Closing an energy window from both sides: 7 electrons in 6 orbitals of the radical [C]#CC=CN with its C4–H7 bond stretched to 2.45 Å

The radical C₄H₄N (SMILES [C]#CC=CN, with its heavy atoms numbered from the left), with its C4–H7 bond stretched from 1.08 to 2.45 Å. Bond lengths in Å: C1–C2 1.23; C2–C3 1.40; C3–C4 1.36; C4–N 1.35. We keep 7 electrons in 6 localized ROHF/6-31G orbitals of the doublet, and freeze the other 28. Filled in the mean field: 1 = σ(C4–H7), 2 = π(C4–N), 3 = π(C2–C3–C4). Half filled: 4 = p(C1) + p(C2) − p(C4). Empty: 5 = π*(C3–C4), 6 = σ*(C4–H7).

H = Σ h_pq E_pq + ½ Σ (pq|rs)(E_pq E_rs − δ_qr E_ps), where E_pq = a_p†a_q + b_p†b_q, and a and b annihilate up and down electrons. Our bounds are for this finite model, defined by these rounded integrals, with h_pq = h_qp, (pq|rs) = (qp|rs) = (rs|pq) and all others zero. Repulsion integrals under 10 were replaced by their mean field. All energies are in millihartree.
h11 = −1979, h22 = −2246, h33 = −2068, h44 = −1652, h55 = −1921, h66 = −1879, h12 = 5, h13 = −11, h14 = 4, h16 = −371, h23 = −140, h24 = −21, h25 = 57, h26 = −17, h34 = 175, h35 = 98, h36 = 22, h45 = −165, h46 = 21, h56 = −28
(11|11) = 434, (11|22) = 243, (11|33) = 232, (11|44) = 175, (11|55) = 310, (11|66) = 441, (22|22) = 573, (22|33) = 241, (22|44) = 218, (22|55) = 343, (22|66) = 260, (33|33) = 404, (33|44) = 307, (33|55) = 387, (33|66) = 243, (44|44) = 359, (44|55) = 270, (44|66) = 183, (55|55) = 472, (55|66) = 329, (66|66) = 474
(15|15) = 17, (16|16) = 178, (23|23) = 12, (24|24) = 24, (25|25) = 56, (34|34) = 76, (35|35) = 87, (45|45) = 49, (56|56) = 17
(11|16) = 16, (11|23) = 28, (11|25) = −37, (11|34) = −58, (11|35) = −43, (11|45) = 51, (11|46) = −15, (22|16) = 78, (22|23) = 22, (22|24) = 70, (22|25) = 81, (22|26) = 17, (22|34) = −38, (22|35) = −43, (22|45) = 68, (22|56) = 13, (33|16) = 75, (33|24) = −20, (33|25) = −40, (33|34) = −36, (33|35) = 50, (33|36) = −11, (33|45) = −22, (44|16) = 49, (44|23) = −13, (44|24) = −27, (44|34) = 52, (44|45) = −33, (55|13) = 10, (55|16) = 125, (55|23) = 26, (55|25) = −48, (55|34) = −84, (55|45) = 39, (66|23) = 30, (66|25) = −38, (66|34) = −60, (66|35) = −47, (66|45) = 55, (66|46) = −15
(13|16) = 10, (14|16) = −13, (15|56) = 15, (16|23) = 17, (16|25) = −24, (16|34) = −28, (16|35) = −31, (16|45) = 31, (23|25) = −10, (23|34) = −18, (23|35) = −23, (23|45) = 22, (24|25) = 30, (24|34) = −11, (24|45) = 10, (25|34) = 22, (34|45) = −29, (35|45) = −50

We want a narrow window on the energy E of the lowest doublet. Is the lower bound or the trial state more at fault? The variational 2-RDM (two-electron reduced density matrix) lower bound, or bootstrap, is a semidefinite program. Its unknowns are the one- and two-body moments (expectation values), and it minimizes ⟨H⟩ under conditions that the true state meets. The moments that it finds, the minimizer, need not be those of any state. They can be taken real, and averaged over spin rotations. For an open shell, averaging over rotations makes the program smaller but the bound weaker. We start with the sum rules ⟨N⟩ = 7, ⟨E_pq N⟩ = 7⟨E_pq⟩ and ⟨S²⟩ = ¾, and with ⟨O†O⟩ ≥ 0 for every O that removes two electrons (the P condition), adds two (Q) or moves one (G). At each step we try further conditions, going on to larger ones, up to a limit, if none gains much. We shortlist them by their results, and from that list keep the cheapest that gains at least two thirds as much as the best. We then try some larger trial states, and take the smallest that would gain more than that condition did. As if full CI were out of reach, we allow at most 178 coefficients.

For orbital 1, say, α1 = a1†a1, β1 = b1†b1, α1′ = 1 − α1, n1 = E11, m1 = 2 − n1, S1 is its spin, and z1, s1 and d1 project on zero, single and double occupation. A configuration lists the number of electrons in each orbital. The upper bound comes from a cheap configuration-interaction (CI) trial state, here CI in the configurations 222100, 022102, 220120 and 121111, at −8766.534. Its main configurations, with their weights rounded down, are 222100 85.9%, 022102 13.2%, 220120 0.62%, 121111 0.10%. We start from the minimizer's likeliest configuration, and add others, now and later, in order of their gains in perturbation theory. Numbers are computed in floating point unless they are called proved. Proved bounds are rounded outwards. Unproved energies and gains can be off by 1 in their last digit, as we round them so that they add up. Working uses the printed numbers, an expectation value given without working uses the unrounded moments, and a 0 may be a small number rounded.

Step 1. P, Q and G give −8793.980, which leaves a gap of 27.446. We show a few of the moments, rounded, in units of 10⁻⁴. We mostly pick ones that differ a lot from the trial state's, or that a test below depends on.
moment | meaning | trial state | minimizer
d5 | π*(C3–C4) doubly occupied | 63 | 279
m3 | holes in π(C2–C3–C4) | 136 | 565
n5 | electrons in π*(C3–C4) | 136 | 651
z3 | π(C2–C3–C4) empty | 63 | 240
S3·S4 | spin correlation of π(C2–C3–C4) and orbital 4 | 0 | −198
E53 | an electron from π(C2–C3–C4) to π*(C3–C4) | 0 | −67
E53E54 | electrons from π(C2–C3–C4) to π*(C3–C4) and from orbital 4 to π*(C3–C4) | 0 | 798
Against the trial state, the minimizer changes the terms of H that move no electrons by +34.92. Among the others, it saves most on moving an electron from π(C2–C3–C4) to π*(C3–C4) (−9.02), then two electrons from π(C2–C3–C4) and orbital 4 to π*(C3–C4) (−7.98), then a pair from π(C2–C3–C4) to π*(C3–C4) (−7.92).

Erdahl's T1 condition is ⟨O†O + OO†⟩ ≥ 0 for any sum O of products of three annihilators. The three-body terms cancel. T2 is like T1, but for products of a creator followed by two annihilators. The negative eigenvalues of the whole T1 matrix, over spin orbitals, add up to −3449 in those units, with most weight on products of the orbitals 345 (17%), 146 (15%), 356 (10%) and 344 (8%). Those of T2 add up to −13135, led by 1†14 (5%), 5†45 (5%), 1†16 (5%) and 4†35 (4%).

To find the numbered tests, we scan thousands of simple inequalities at the minimizer, and pick a few that it breaks, favouring short ones with a large estimated gain.

(1) Let T = S3 + S4 + S5, the spin of π(C2–C3–C4), orbital 4 and π*(C3–C4), and X = s4 − s3 − s5. If just 4 is singly occupied, X = 1 and a spin is left over, so T² ≥ ¾. Otherwise X ≤ 0. So T² ≥ ¾X.
⟨T² − ¾X⟩ = ⟨(3/2) s3 + (3/2) s5 + 2 S3·S4 + 2 S3·S5 + 2 S4·S5⟩ = (3/2)(84) + (3/2)(93) + 2(−198) + 2(−5) + 2(−128) = −396.5, which is impossible. The trial state gives 15.7.

(2) X = β3′ + α4 − α3′ takes integer values, so X(X − 1) ≥ 0.
⟨½X(X − 1)⟩ = ⟨α3′ − α3′β3′ − α3′α4 + β3′α4⟩ = 283 − 240 − 257 + 125 = −89, which is impossible. The trial state gives 5.4.

Braces limit O to some orbitals. Three sets in braces give the orbitals for each of O's three factors. Doublet or quartet limits O to that spin. We can ask that a few orbitals have a positive reduced density matrix, with only the electron numbers and spins that the other orbitals can complete. Its higher moments are new unknowns, shared with any other condition on those orbitals.
A condition's cost is its number of Lagrange multipliers: one for an equation or inequality, and r(r + 1)/2 for each spin block with r rows, which makes 2034 for P, Q and G. Its least eigenvalue is that of its matrix at the current minimizer, in the moments' units, with a row for each distinct product of operators. Its gain is the rise in the bound when we add it and solve again. A density matrix has a row for each allowed state. Higher moments are chosen to make the least eigenvalue as large as possible, even where kept conditions share them.
To search for good orbitals for a type of condition, we estimate the gains of many choices, solve with up to three of the most promising, and list the best. Other candidates may just take the orbitals of a numbered test. In all we solve with 11 conditions, and list 6.
condition | cost | least eigenvalue | gain
(1) alone | 1 | – | 0.440
density matrix of {3,4} | 15 | −23 | 0.351
(2) for every choice of orbitals | 30 | – | 0.444
quartet T2 on {3,5}†{2,4,5}{3,4,5} | 78 | −123 | 1.740
density matrix of {3,4,5} | 104 | −14 | 2.845
T1 on {2,3,4,5} | 220 | −149 | 2.704
We keep the density matrix of {3,4,5}, and the gap falls to 24.601.

We can also lower the upper bound. The trial state has 8 coefficients, one for each spin-adapted configuration, and we try some with more.
trial state | coefficients | fall in energy
the same CI with 221020 and 221110 added | 11 | 5.499
CI with a fixed number of electrons in each group of orbitals (2 in {1,6}, 3 in {2,4}, 2 in {3,5}) | 34 | 6.781
multireference CISD (up to two electrons moved from 222100 or 022102) | 130 | 17.149
multireference CISD (up to two electrons moved from 222100, 022102 or 220120) | 168 | 17.421
We move to the same CI with 221020 and 221110 added, at −8772.033, and the gap falls to 19.102.

Step 2.
moment | meaning | trial state | minimizer
d6 | σ*(C4–H7) doubly occupied | 1289 | 1284
n5 | electrons in π*(C3–C4) | 275 | 625
m1n6 | holes in σ(C4–H7) times electrons in σ*(C4–H7) | 5168 | 5400
S4·S6 | spin correlation of orbital 4 and σ*(C4–H7) | 0 | −136
E61E54 | electrons from σ(C4–H7) to σ*(C4–H7) and from orbital 4 to π*(C3–C4) | 0 | −1044

The negative eigenvalues of T1 add up to −2457, led by 146 (15%), 356 (12%), 144 (9%) and 345 (8%). Those of T2 add up to −11005, led by 1†16 (5%), 1†14 (5%), 4†16 (4%) and 4†35 (4%).

(3) X = α6 + β6 − α1′ takes integer values, so X(X − 1) ≥ 0.
⟨½X(X − 1)⟩ = ⟨α1′ − α1′α6 − α1′β6 + α6β6⟩ = 1378 − 1364 − 1336 + 1284 = −38, which is impossible. The trial state gives 0.

(4) This tests the amplitude for moving an electron from orbital 4 to σ*(C4–H7) with the T1 operators u = a1a6b6 and v = b1a4a6, writing (u,v) for ⟨u†v + vu†⟩.
(u,u) = ⟨α1α6β6 + α1′α6′β6′⟩ = ⟨α1′ − α1′α6 − α1′β6 + α6β6⟩ = 1378 − 1364 − 1336 + 1284 = −38, which is already impossible
(v,v) = ⟨β1α4α6 + β1′α4′α6′⟩ = ⟨β1′ − β1′α4 − β1′α6 + α4α6⟩ = 1378 − 760 − 1336 + 729 = 11
(u,v) = ⟨a1†b6†b1a4⟩ = 64
For O = 2u − v, (O,O) = 4(−38) + 11 − 4(64) = −397, which is impossible. The trial state gives 4.8.

T2′ extends T2 by letting each of its two squares add its own single annihilators, on any of the same orbitals, to O.
We solve with 27 conditions, and list 9. From a long list like this one we also drop some at random, but never the best of all.
condition | cost | least eigenvalue | gain
(3) alone | 1 | – | 0.097
(3) for every choice of orbitals | 30 | – | 0.099
density matrix of {1,4,6} | 104 | −19 | 0.671
(4) for every choice of orbitals | 120 | – | 0.182
T1 on {2,3,4,5} | 220 | −36 | 0.664
density matrix of {2,3,4,5} | 846 | −1.7 | 2.238
all of T1 | 2695 | −213 | 3.306
T2′ on {2,3,4,5} | 2928 | −75 | 1.697
T2 on {1,4,5,6}†{1,4,5}{3,4,5,6} | 3906 | −273 | 1.533
We keep the density matrix of {2,3,4,5}, and the gap falls to 16.864.

trial state | coefficients | fall in energy
the same CI with 202120, 020122, 211210 and 112111 added | 20 | 5.159
the same CI with 202120, 020122, 211210, 112111, 202210, 121201, 021022 and 021112 added | 26 | 7.896
CISD (up to two electrons moved from 222100) | 87 | 7.167
CISDT (up to three electrons moved from 222100) | 172 | 8.646
We move to the same CI with 202120, 020122, 211210 and 112111 added, at −8777.192, and the gap falls to 11.705.

Step 3.
moment | meaning | trial state | minimizer
n5 | electrons in π*(C3–C4) | 363 | 625
m1n6 | holes in σ(C4–H7) times electrons in σ*(C4–H7) | 5203 | 5432
S4·S6 | spin correlation of orbital 4 and σ*(C4–H7) | 0 | −177
E64m1 | an electron from orbital 4 to σ*(C4–H7), times holes in σ(C4–H7) | 0 | −308
E61E54 | electrons from σ(C4–H7) to σ*(C4–H7) and from orbital 4 to π*(C3–C4) | 0 | −1051
Against the trial state, the minimizer changes the terms of H that move no electrons by +18.42. Among the others, it saves most on moving two electrons from σ(C4–H7) and orbital 4 to π*(C3–C4) and σ*(C4–H7) (−6.51), then two electrons from σ(C4–H7) and π(C2–C3–C4) to orbital 4 and σ*(C4–H7) (−4.14), then an electron from π(C2–C3–C4) to orbital 4 (−3.55).

The negative eigenvalues of T1 add up to −2294, led by 146 (20%), 356 (13%), 144 (9%) and 156 (9%). Those of T2 add up to −9465, led by 4†16 (6%), 1†14 (6%), 1†16 (6%) and 6†16 (5%).

(5) This tests the amplitude for moving an electron from orbital 4 to σ*(C4–H7) with the T2 operators u = b1†a1b4, v = b6†a4b4 and w = b1†a1b6.
(u,u) = ⟨α1β1′β4 + α1′β1β4′⟩ = ⟨α1′ − α1′β1′ − α1′β4 + β1′β4⟩ = 1388 − 1344 − 763 + 705 = −14, which is already impossible
(v,v) = ⟨α4β4β6′ + α4′β4′β6⟩ = ⟨β6 + α4β4 − α4β6 − β4β6⟩ = 1424 + 55 − 801 − 683 = −5, which is already impossible
(w,w) = ⟨α1β1′β6 + α1′β1β6′⟩ = ⟨α1′ − α1′β1′ − α1′β6 + β1′β6⟩ = 1388 − 1344 − 1341 + 1375 = 78
(u,v) = ⟨−a1†b6†b1a4⟩ = −62
(u,w) = ⟨−b6†b4α1′ + b6†b4β1′⟩ = −(−108) + (−46) = 62
(v,w) = 0
For O = 4u + 3v − 2w, (O,O) = 16(−14) + 9(−5) + 4(78) + 24(−62) − 16(62) − 12(0) = −2437, which is impossible. The trial state gives 307.

(6) This tests the amplitude for moving an electron from orbital 4 to σ*(C4–H7) with the T1 operators u = a1b4a6, v = a1a6b6 and w = a1a4b6.
(u,u) = ⟨α1β4α6 + α1′β4′α6′⟩ = ⟨α1′ − α1′β4 − α1′α6 + β4α6⟩ = 1388 − 763 − 1375 + 801 = 51
(v,v) = ⟨α1α6β6 + α1′α6′β6′⟩ = ⟨α1′ − α1′α6 − α1′β6 + α6β6⟩ = 1388 − 1375 − 1341 + 1312 = −16, which is already impossible
(w,w) = ⟨α1α4β6 + α1′α4′β6′⟩ = ⟨α1′ − α1′α4 − α1′β6 + α4β6⟩ = 1388 − 705 − 1341 + 801 = 143
(u,v) = ⟨b6†b4α1′ − b6†b4α6⟩ = −108 − (−8) = −100
(u,w) = ⟨−a4†b6†b4a6⟩ = −118
(v,w) = ⟨−a6†a4α1′ + a6†a4β6⟩ = −(−46) + (−8) = 38
For O = 3u + 3v + w, (O,O) = 9(51) + 9(−16) + 143 + 18(−100) + 6(−118) + 6(38) = −1822, which is impossible. The trial state gives 7.3.

We solve with 11 conditions, and list 7.
condition | cost | least eigenvalue | gain
(6) alone | 1 | – | 0.096
(5) with any coefficients | 6 | −85 | 0.051
T1 on {1,4,6} | 37 | −196 | 0.363
density matrix of {1,4,5,6} | 846 | −7.4 | 2.218
T2 on {1,4,5}†{1,3,6}{1,4,5} | 1626 | −234 | 0.829
all of T1 | 2695 | −247 | 2.075
T2′ on {1,4,5,6} | 2928 | −317 | 1.344
We keep the density matrix of {1,4,5,6}, and the gap falls to 9.487.

trial state | coefficients | fall in energy
the same CI with 021022 and 202210 added | 22 | 1.605
the same CI with 021022, 202210, 021112 and 122011 added | 26 | 2.814
CISD (up to two electrons moved from 222100) | 87 | 2.008
multireference CISD (up to two electrons moved from 222100, 022102 or 220120) | 168 | 6.763
We move to the same CI with 021022, 202210, 021112 and 122011 added, at −8780.006, and the gap falls to 6.673.

Step 4.
moment | meaning | trial state | minimizer
m3 | holes in π(C2–C3–C4) | 330 | 439
n5 | electrons in π*(C3–C4) | 419 | 575
s4 | orbital 4 singly occupied | 9932 | 9841
E43 | an electron from π(C2–C3–C4) to orbital 4 | 77 | 193
E61E43 | electrons from σ(C4–H7) to σ*(C4–H7) and from π(C2–C3–C4) to orbital 4 | 14 | 704

The negative eigenvalues of T1 add up to −798, led by 356 (17%), 156 (16%), 146 (14%) and 136 (8%). Those of T2 add up to −3438, led by 1†35 (5%), 3†16 (5%), 6†16 (4%) and 1†16 (4%).

Three-positivity is ⟨O†O⟩ ≥ 0 for every O with terms of degree one and three, with the three-body moments as new unknowns.
We solve with 13 conditions, and list 9.
condition | cost | least eigenvalue | gain
density matrix of {1,3,4,6} | 846 | −2.3 | 0.557
T1 on {1,3,4,5,6} | 875 | −59 | 0.231
all of T1 | 2695 | −73 | 0.511
quartet T2 | 4095 | −59 | 0.357
three-positivity on {1,3,4,6} | 5732 | −60 | 0.419
T2 on {1,3,4,5,6}†{1,5,6}{1,3,4,5,6} | 6600 | −91 | 0.515
T2 on {1,2,3,4,5,6}†{1,2,6}{1,2,3,4,5,6} | 15831 | −105 | 0.921
T2 on {1,2,3,4,6}†{1,2,3,4,6}{1,3,4,5,6} | 17385 | −100 | 0.717
all of T2′ | 30201 | −196 | 2.005
We keep all of T2′, and the gap falls to 4.668.

trial state | coefficients | fall in energy
the same CI with 121201 and 002122 added | 29 | 0.938
the same CI with 121201, 002122, 022201, 222010, 011212, 212110, 122101 and 002212 added | 38 | 2.767
multireference CISD (up to two electrons moved from 222100 or 022102) | 130 | 3.677
CISDT (up to three electrons moved from 222100) | 172 | 0.673
We move to the same CI with 121201, 002122, 022201, 222010, 011212, 212110, 122101 and 002212 added, at −8782.773, and the gap falls to 1.901.

We stop here, as the conditions have grown too costly.

These four additions cost 31997. Leaving out each addition in turn would lose 0.000, 0.109, 0.075 and 2.005. So the density matrix of {3,4,5} could now be dropped. For comparison, with the last trial state, P, Q and G would leave 5.587 with all of T1 at a cost of 2695, or 2.074 with all of T2′ at a cost of 30201.

For the member of the multiplet with Sz = S, which S₊ annihilates, instead of the average over rotations, P, Q and G alone would cost 5772 and leave an energy gap of 5.888.

For the conditions that we kept, the Lagrange multipliers write H as a constant plus terms with nonnegative expectation values (a sum-of-squares certificate, too long to print). Rounding them and the trial state, checking in exact arithmetic and rounding the result outwards proves −8784.675 ≤ E ≤ −8782.772.
Evaluating the certificate in the trial state shows where the remaining gap is, rounded so as to add up: 0.003 in P, 0.062 in Q, 0.056 in G, 0.005 in the density matrix of {3,4,5}, 0.271 in the density matrix of {2,3,4,5}, 0.167 in the density matrix of {1,4,5,6} and 1.337 in all of T2′. Full CI, which is affordable here, gives −8784.044, so 1.271 of the gap is the trial state's own error.